Closed-form bounds for a benzenoid C₃₀H₁₈ hydrocarbon of seven rings in the Hubbard model

The molecule is C₃₀H₁₈, with the SMILES c1ccc2cc3c(ccc4c3ccc3ccc5ccc6ccccc6c5c34)cc2c1. Its 30 carbons, numbered in that order, have one π orbital each, and the 36 bonds are 1–2–…–27, 28–29–30, 1–30, 4–29, 6–11, 7–28, 10–27, 14–27, 17–26 and 20–25. The Hamiltonian is H = −t Σ hᵢⱼ + U Σ nᵢ↑nᵢ↓, where hᵢⱼ = Σσ (c†ᵢσ cⱼσ + h.c.) hops along a bond. Here t = 1 and U = 1, so energies are in units of t.

We bracket E₀, the lowest energy of this finite lattice model with 30 π electrons, from the bond graph and its spectrum. Working figures are rounded, while bounds come from interval arithmetic.

Bounds are rounded outwards (lower ones down, upper ones up), and working figures to the nearest. Gaps and percentages come from the printed bounds, and a percentage after “at least” is rounded down.

The graph is bipartite, with the 15 atoms 1, 3, 5, 7, 9, 11, 13, 15, 17, 19, 21, 23, 25, 27 and 29 on one sublattice and 15 on the other, so by Lieb's theorem the ground state has spin 0. Its adjacency matrix A has no zero eigenvalues, and the eigenvalues are ±x, where y = x² solves y¹⁵ − 36y¹⁴ + 576y¹³ − … − 841 = 0. So x = 2.5805, 2.4121, 2.1885, 1.9582, 1.7104, 1.5227, 1.4664, 1.3626, 1.2325, 1.1555, 1.0454, 0.8342, 0.6989, 0.5922 and 0.4064. Dropping the repulsion gives E₀ ≥ −2Σx ≥ −42.334.

At half filling the repulsion equals 0.5Σ(nᵢ − 1)². Give each atom all of its repulsion and half of each hop. Its d neighbours act as one orbital with hopping √d/2, so that star's lowest energy is 0.25 − √(0.0625 + d). With 18 of degree 2 and 12 of degree 3, E₀ ≥ −18×1.1862 − 12×1.5000 = −39.3516.

Langer and Mattis's bound splits H − 7.5 by spin, into two copies of Tσ + 0.25Σsᵢ(nᵢσ − ½), where Tσ is one spin's hopping and sᵢ = 2nᵢ,−σ − 1 = ±1 is conserved. With s the diagonal matrix of those signs, each is at least −½tr√(A² + 0.0625 − 0.25(As + sA)). Changing sign on one sublattice reverses only the last term, so by concavity it can be dropped:
E₀ ≥ 7.5 − tr√(A² + 0.0625) ≈ 7.5 − 2(2.5926 + 2.4250 + 2.2027 + 1.9741 + 1.7286 + 1.5431 + 1.4876 + 1.3853 + 1.2576 + 1.1822 + 1.0749 + 0.8709 + 0.7423 + 0.6428 + 0.4771) = −35.6736, and the certified bound is E₀ ≥ −35.674.

From above, the free determinant has double occupancy 1/4 on each atom, so E₀ ≤ 7.5 − 2Σx ≤ −34.833.

The free determinant Φ can also be mixed with Σ(nᵢ↑ − ½)(nᵢ↓ − ½)Φ. Φ's bond orders pᵢⱼ = (sign A)ᵢⱼ run from 0.458 on 6–11 to 0.768 on 8–9. Before rounding, they have Σp⁴ = 5.078 over all pairs and Σp³ = 7.845 over bonds. By Wick's theorem the new state has norm² v = (30 + 2×5.078)/16 = 2.510, and lies (42.333 + 2×7.845)/(4v) = 5.779 above Φ. This two-state mixture has about −34.833 + 2.8895 − √(2.8895² + v), and gives E₀ ≤ −35.238.

With the two-state mixture, −35.674 ≤ E₀ ≤ −35.238, a gap of 1.2% of that state's binding energy from separate atoms. A matrix-product state of bond dimension 200 reaches −35.303, so at least 14% of that gap is on the upper side. Redoing the closed-form constructions at other U gives:

U | E₀ ≥ | ≤ free determinant | ≤ two-state mixture | gap to the best of these
0.25 | −40.513 | −40.458 | −40.485 | 0.069%
0.5 | −38.798 | −38.583 | −38.689 | 0.28%
2 | −30.486 | −27.333 | −28.731 | 6.1%
3 | −26.408 | −19.833 | −22.505 | 17%
4 | −23.156 | −12.333 | −16.408 | 41%